A trapped particle with a non-parabolic dispersion

(a) A particle in three dimensions has the energy K + r², with ħ = 1 and K = 4p⁴ − p², where p is the size of its momentum. Enclose its lowest level, written E₀.
(b) As in (a), with K = 9p⁴ − p².

Bounds are rounded outwards (lower ones down, upper ones up). Gaps and percentages come from the rounded numbers as printed.

(a) In momentum space the trap acts as the kinetic energy and K as the potential. Renaming p as r gives H = −∇² + V. Here V = 4r⁴ − r². The ground state has no node, so work among radial states. Here ∇²ψ = ψ″ + 2ψ′/r, with weight r².

For real W(r), integrating ‖ψ′ + Wψ‖² by parts gives H = A†A + U, with A = d/dr + W and U = V + div W − W², where div W = W′ + 2W/r (it is enough to treat ψ that vanish near r = 0). As A†A ≥ 0, E₀ ≥ inf U, and a number lies under U if the difference can be written with no negative term.

With W = ar, U = 4r⁴ − (a² + 1)r² + 3a, and inf U is largest near a = 2.14. For W = 2r,
  div W = 6 and W² = 4r²
  U = 4r⁴ − 5r² + 6
  U − 71/16 = 4r⁴ − 5r² + 25/16 = 4(r² − 5/8)² ≥ 0
so E₀ ≥ 71/16 = 4.4375.

With W = br² + a, U = (4 − b²)r⁴ − (2ab + 1)r² + 4br − a² + 2a/r, and inf U is largest near a = 0.668 and b = 1.94. For W = 23r²/12 + 2/3,
  div W = 23r/3 + 4/(3r) and W² = 529r⁴/144 + 23r²/9 + 4/9
  U = 47r⁴/144 − 32r²/9 + 23r/3 − 4/9 + 4/(3r)
  r(U − 41/8) = 47r⁵/144 − 32r³/9 + 23r²/3 − 401r/72 + 4/3 = (r − 3/5)²[(r − 3/2)²(47r/144 + 329/240) + 2521r/14400 + 4781/8000] + 37r/18000 + 293/37500 ≥ 0
so E₀ ≥ 41/8 = 5.125.

With W = kr² + br + a, U = (4 − k²)r⁴ − 2bkr³ − (2ak + b² + 1)r² + (4k − 2ab)r + 3b − a² + 2a/r, and inf U is largest near a = 0.229, b = 0.859 and k = 1.47. For W = 17r²/12 + 11r/12 + 5/24,
  div W = 17r/3 + 11/4 + 5/(12r) and W² = 289r⁴/144 + 187r³/72 + 103r²/72 + 55r/144 + 25/576
  U = 287r⁴/144 − 187r³/72 − 175r²/72 + 761r/144 + 1559/576 + 5/(12r)
  r(U − 107/20) = 287r⁵/144 − 187r⁴/72 − 175r³/72 + 761r²/144 − 7613r/2880 + 5/12 = (r − 2/5)²[(r − 1)²(287r/144 + 59/60) + 2(r − 9/10)² + 79r/3600 + 1/2000] + 571r/72000 + 1/18750 ≥ 0
so E₀ ≥ 107/20 = 5.35.

Upper bound. The mean energy of any trial state is at least E₀. The state ψ = e^(−ar²/2) has ⟨rⁿ⁺²⟩/⟨rⁿ⟩ = (n + 3)/(2a), and kinetic energy 3a/2. So ⟨H⟩ = 3a/2 + 15/a² − 3/(2a), which has a minimum near a = 2.59, and a = 5/2 gives E₀ ≤ 15/4 + 12/5 − 3/5 = 111/20 = 5.55.

A more flexible state does better. Take ψ = (1 + 5r²/4)φ with φ = e^(−15r²/8), so that ψ′/φ = −75r³/16 − 5r/4. Averaging over the normalized φ², ⟨rⁿ⁺²⟩/⟨rⁿ⟩ = 2(n + 3)/15, so ⟨r²⟩ = 2/5, ⟨r⁴⟩ = 4/15, ⟨r⁶⟩ = 56/225 and ⟨r⁸⟩ = 112/375. Then
  norm = ⟨25r⁴/16 + 5r²/2 + 1⟩ = 5/12 + 1 + 1 = 29/12
  kinetic = ⟨5625r⁶/256 + 375r⁴/32 + 25r²/16⟩ = 175/32 + 25/8 + 5/8 = 295/32
  potential = ⟨25r⁸/4 + 135r⁶/16 + 3r⁴/2 − r²⟩ = 28/15 + 21/10 + 2/5 − 2/5 = 119/30
and E₀ ≤ (295/32 + 119/30)/(29/12) = 6329/1160 < 5.4561.

So 5.3500 ≤ E₀ ≤ 5.4561, a gap of 1.9% of the zero-point energy (5.51). Numerically (uncertified) E₀ ≈ 5.44869. On the same scale the lower bounds 4.4375, 5.1250 and 5.3500 miss it by 18%, 5.9% and 1.8%, and the upper bounds 5.5500 and 5.4561 by 1.8% and 0.13%.

(b) Here V = 9r⁴ − r².

With W = ar, U = 9r⁴ − (a² + 1)r² + 3a, and inf U is largest near a = 2.89. For W = 3r,
  div W = 9 and W² = 9r²
  U = 9r⁴ − 10r² + 9
  U − 56/9 = 9r⁴ − 10r² + 25/9 = 9(r² − 5/9)² ≥ 0
so E₀ ≥ 56/9 > 6.222.

With W = br² + a, U = (9 − b²)r⁴ − (2ab + 1)r² + 4br − a² + 2a/r, and inf U is largest near a = 0.822 and b = 2.93. For W = 23r²/8 + 7/8,
  div W = 23r/2 + 7/(4r) and W² = 529r⁴/64 + 161r²/32 + 49/64
  U = 47r⁴/64 − 193r²/32 + 23r/2 − 49/64 + 7/(4r)
  r(U − 174/25) = 47r⁵/64 − 193r³/32 + 23r²/2 − 12361r/1600 + 7/4 = (r − 3/5)²[(r − 4/3)²(47r/64 + 175/64) + 101r²/960 + 1261r/1728] + 197r³/10800 + 7r²/500 ≥ 0
so E₀ ≥ 174/25 = 6.96.

With W = kr² + br + a, U = (9 − k²)r⁴ − 2bkr³ − (2ak + b² + 1)r² + (4k − 2ab)r + 3b − a² + 2a/r, and inf U is largest near a = 0.251, b = 1.28 and k = 2.15. For W = 21r²/10 + 13r/10 + 1/4,
  div W = 42r/5 + 39/10 + 1/(2r) and W² = 441r⁴/100 + 273r³/50 + 137r²/50 + 13r/20 + 1/16
  U = 459r⁴/100 − 273r³/50 − 187r²/50 + 31r/4 + 307/80 + 1/(2r)
  r(U − 7049/960) = 459r⁵/100 − 273r⁴/50 − 187r³/50 + 31r²/4 − 673r/192 + 1/2 = (r − 5/6)²[(459/100)r(r − 1/3)² + (21/4)(r − 101/280)² + 477/44800] + (7/96)(r − 1/2)² ≥ 0
so E₀ ≥ 7049/960 > 7.342.

Upper bound. The state ψ = e^(−ar²/2) has ⟨rⁿ⁺²⟩/⟨rⁿ⟩ = (n + 3)/(2a), and kinetic energy 3a/2. So ⟨H⟩ = 3a/2 + 135/(4a²) − 3/(2a), which has a minimum near a = 3.46, and a = 7/2 gives E₀ ≤ 21/4 + 135/49 − 3/7 = 1485/196 < 7.577.

A more flexible state does better. Take ψ = (1 + 5r²/3)φ with φ = e^(−5r²/2), so that ψ′/φ = −25r³/3 − 5r/3. Averaging over the normalized φ², ⟨rⁿ⁺²⟩/⟨rⁿ⟩ = (n + 3)/10, so ⟨r²⟩ = 3/10, ⟨r⁴⟩ = 3/20, ⟨r⁶⟩ = 21/200 and ⟨r⁸⟩ = 189/2000. Then
  norm = ⟨25r⁴/9 + 10r²/3 + 1⟩ = 5/12 + 1 + 1 = 29/12
  kinetic = ⟨625r⁶/9 + 250r⁴/9 + 25r²/9⟩ = 175/24 + 25/6 + 5/6 = 295/24
  potential = ⟨25r⁸ + 245r⁶/9 + 17r⁴/3 − r²⟩ = 189/80 + 343/120 + 17/20 − 3/10 = 277/48
and E₀ ≤ (295/24 + 277/48)/(29/12) = 867/116 < 7.475.

So 7.342 ≤ E₀ ≤ 7.475, a gap of 1.8% of the zero-point energy (7.49). Numerically (uncertified) E₀ ≈ 7.4637. On the same scale the lower bounds 6.222, 6.960 and 7.342 miss it by 17%, 6.7% and 1.6%, and the upper bounds 7.577 and 7.475 by 1.5% and 0.15%.